Choosing moments to bound the energy of [14]annulene in the Hubbard model

The molecule is C₁₄H₁₄, with the SMILES C1=CC=CC=CC=CC=CC=CC=C1. Its 14 carbons, numbered in that order, have one π orbital each, and the 14 bonds are 1–2–…–14 and 1–14. The Hamiltonian is H = −t Σ hᵢⱼ + U Σ nᵢ↑nᵢ↓, where hᵢⱼ = Σσ (c†ᵢσ cⱼσ + h.c.) hops along a bond. Here t = 1 and U = 4, so energies are in units of t.

E₀ is the lowest energy of this finite lattice model with 14 π electrons. Which of 11 families of constraints raise a lower bound on it most cheaply?

Bounds are rounded outwards (lower ones down, upper ones up). Unless stated otherwise, gaps and percentages come from the printed numbers.

The Hückel levels are ±2, ±1.802 (twice), ±1.247 (twice) and ±0.445 (twice), so 14 free electrons close a shell below a gap of 0.890, at a total of −17.98. With the interaction, the best determinant found, which breaks spin symmetry with |n↑ − n↓| up to 0.77, gives E₀ ≤ −6.567, and a matrix-product state of bond dimension 200 gives E₀ ≤ −8.087. Their difference, 1.520, serves as the correlation energy.

A ground state makes the matrix ⟨A†B⟩ positive semidefinite for A, B in any list of operators, and has ⟨A†(Σnᵢ − 14)⟩ = 0, so the least ⟨H⟩ under these conditions is a lower bound. The first list has 1, cᵢσ, nᵢ, nᵢ↑nᵢ↓, cᵢ↑cᵢ↓, the spins Sᵢ and their adjoints. Averaging over spin rotations, particle–hole conjugation and the 28 permutations of the atoms that preserve H leaves 33 unknown moments, and the bound is −17.976, which up to rounding is no better than dropping the interaction. No state has the optimal moments found. They make atom 1 empty, single and double with probabilities p₀ = 0.000, p₁ = 1.000 and p₂ = 0.000, for which Cauchy–Schwarz limits √(⟨h₁₂⟩² + ⟨h₁,₁₄⟩²) to √(8p₁)(√p₀ + √p₂) = 0.00, yet they have √(1.284² + 1.284²) = 1.82.

At atom 1 the equations of motion are
  [c₁↑, H] = −c₂↑ − c₁₄↑ + 4n₁↓c₁↑,
  [n₁↓c₁↑, H] = 4n₁↓c₁↑ − (n₁↓c₂↑ − S⁻₁c₂↓ + c†₂↓c₁↑c₁↓) − (n₁↓c₁₄↑ − S⁻₁c₁₄↓ + c†₁₄↓c₁↑c₁↓).
They suggest some of these 11 candidates, each taken together with adjoints, spin-rotated images and i ↔ j:
- Hubbard operators: nᵢ↓cᵢ↑ on the 14 atoms
- bond hops: c†ᵢσ cⱼσ′ on the 14 bonds
- bond pairs: cᵢσ cⱼσ′ on the 14 bonds
- spin-dressed electrons: Sᶻᵢcⱼ↑ + S⁻ᵢcⱼ↓ on the 14 bonds
- pair-dressed holes: c†ⱼ↓cᵢ↑cᵢ↓ on the 14 bonds
- spin-3/2 operators: S⁺ᵢcⱼ↓ on the 14 bonds
- distant spin dressings: Sᶻᵢcₖ↑ + S⁻ᵢcₖ↓ on the 14 pairs i, k two bonds apart
- distant pairs: cᵢσ cₖσ′ on the 14 pairs i, k two bonds apart
- two-site density matrices: ρ ⪰ 0 on the 14 bonds
- three-site density matrices: ρ ⪰ 0 on the 14 connected triples
- stationarity conditions: ⟨[H, A†B]⟩ = 0, true of any eigenstate, for A and B of the form cᵢ↑ or nᵢ↓cᵢ↑

Each round tries every candidate left. The table gives the share of the remaining gap that it closes, and in brackets the moments that it adds. Of those that close at least 2% and a third of the round's largest share, the best per added moment is kept. A row ends when its family is kept. We stop after six rounds. Figures for sets whose bounds aren't printed use unrounded values.

candidate | round 1 | round 2 | round 3 | round 4 | round 5 | round 6
Hubbard operators | 86% (7) | 79% (6)
bond hops | 85% (33) | 78% (33) | 0% (33) | 12% (32) | 0% (32) | 4% (31)
bond pairs | 52% (14) | 38% (14) | 0% (14) | 0% (13) | 0% (13) | 0% (13)
spin-dressed electrons | 0% (17) | 39% (16) | 48% (22)
pair-dressed holes | 51% (16) | 27% (16) | 7% (22) | 2% (34) | 1% (34) | 3% (44)
spin-3/2 operators | 0% (12) | 12% (11) | 0% (11) | 17% (9)
distant spin dressings | 0% (17) | 17% (17) | 26% (23) | 28% (35) | 13% (33)
distant pairs | 0% (22) | 8% (22) | 0% (21) | 11% (21) | 0% (21) | 0% (20)
two-site density matrices | 33% (1)
three-site density matrices | 80% (24) | 70% (23) | 20% (22) | 18% (19) | 1% (19) | 0.2% (18)
stationarity conditions | 0% (4) | 0% (4) | 0% (4) | 0% (4) | 0% (4) | 0% (4)

round | added | moments | largest block | seconds for the kept set | E₀ ≥ | gap/correlation energy
1 | two-site density matrices | 34 | 5 | 0.1 | −14.710 | 436%
2 | Hubbard operators | 40 | 8 | 0.1 | −9.488 | 92%
3 | spin-dressed electrons | 62 | 15 | 0.1 | −8.819 | 48%
4 | spin-3/2 operators | 71 | 15 | 0.2 | −8.691 | 40%
5 | distant spin dressings | 104 | 22 | 0.3 | −8.611 | 34%
6 | bond hops | 135 | 22 | 0.3 | −8.590 | 33%

The spin-dressed electrons work together with the two-site density matrices: they raise the bound by under 0.001 in round 1, but by 2.597 in round 2. Once the Hubbard operators are in, the gain from bond hops falls from 5.144 to under 0.001. Leaving one family out of the final set multiplies its gap by 1.01 (two-site density matrices), 2.1 (Hubbard operators), 2.0 (spin-dressed electrons), 1.00 (spin-3/2 operators), 1.20 (distant spin dressings) and 1.04 (bond hops).

Here are some uncertified moments of the optima found, beside the symmetry-averaged trial state's. Some spin correlations are left out.

moment | round 1 | round 2 | round 6 | trial state
⟨n₁↑n₁↓⟩ | 0.058 | 0.089 | 0.099 | 0.102
⟨h₁₂⟩ | 1.284 | 1.035 | 1.009 | 0.984
⟨S₁·S₂⟩ | – | – | −0.338 | −0.322

With the multipliers checked in interval arithmetic, the families kept give −8.590 ≤ E₀ ≤ −8.087. For other values of U, here is the bracket with the first list and Hubbard operators, and the share of it that one more family closes.

U | 1 | 2 | 8 | 16
E₀ ≤ | −14.703 | −11.944 | −4.612 | −2.404
E₀ ≥ | −14.937 | −12.655 | −6.049 | −3.352
bond hops | 0% | 0% | 0% | 0%
bond pairs | 0% | 0% | 0% | 0%
spin-dressed electrons | 42% | 48% | 50% | 53%
pair-dressed holes | 7% | 7% | 5% | 2%
spin-3/2 operators | 0% | 0% | 0% | 0%
distant spin dressings | 33% | 30% | 20% | 10%
distant pairs | 0% | 0% | 0% | 0%
two-site density matrices | 0% | 0% | 0% | 0%
three-site density matrices | 7% | 11% | 41% | 60%
stationarity conditions | 0% | 0% | 0% | 0%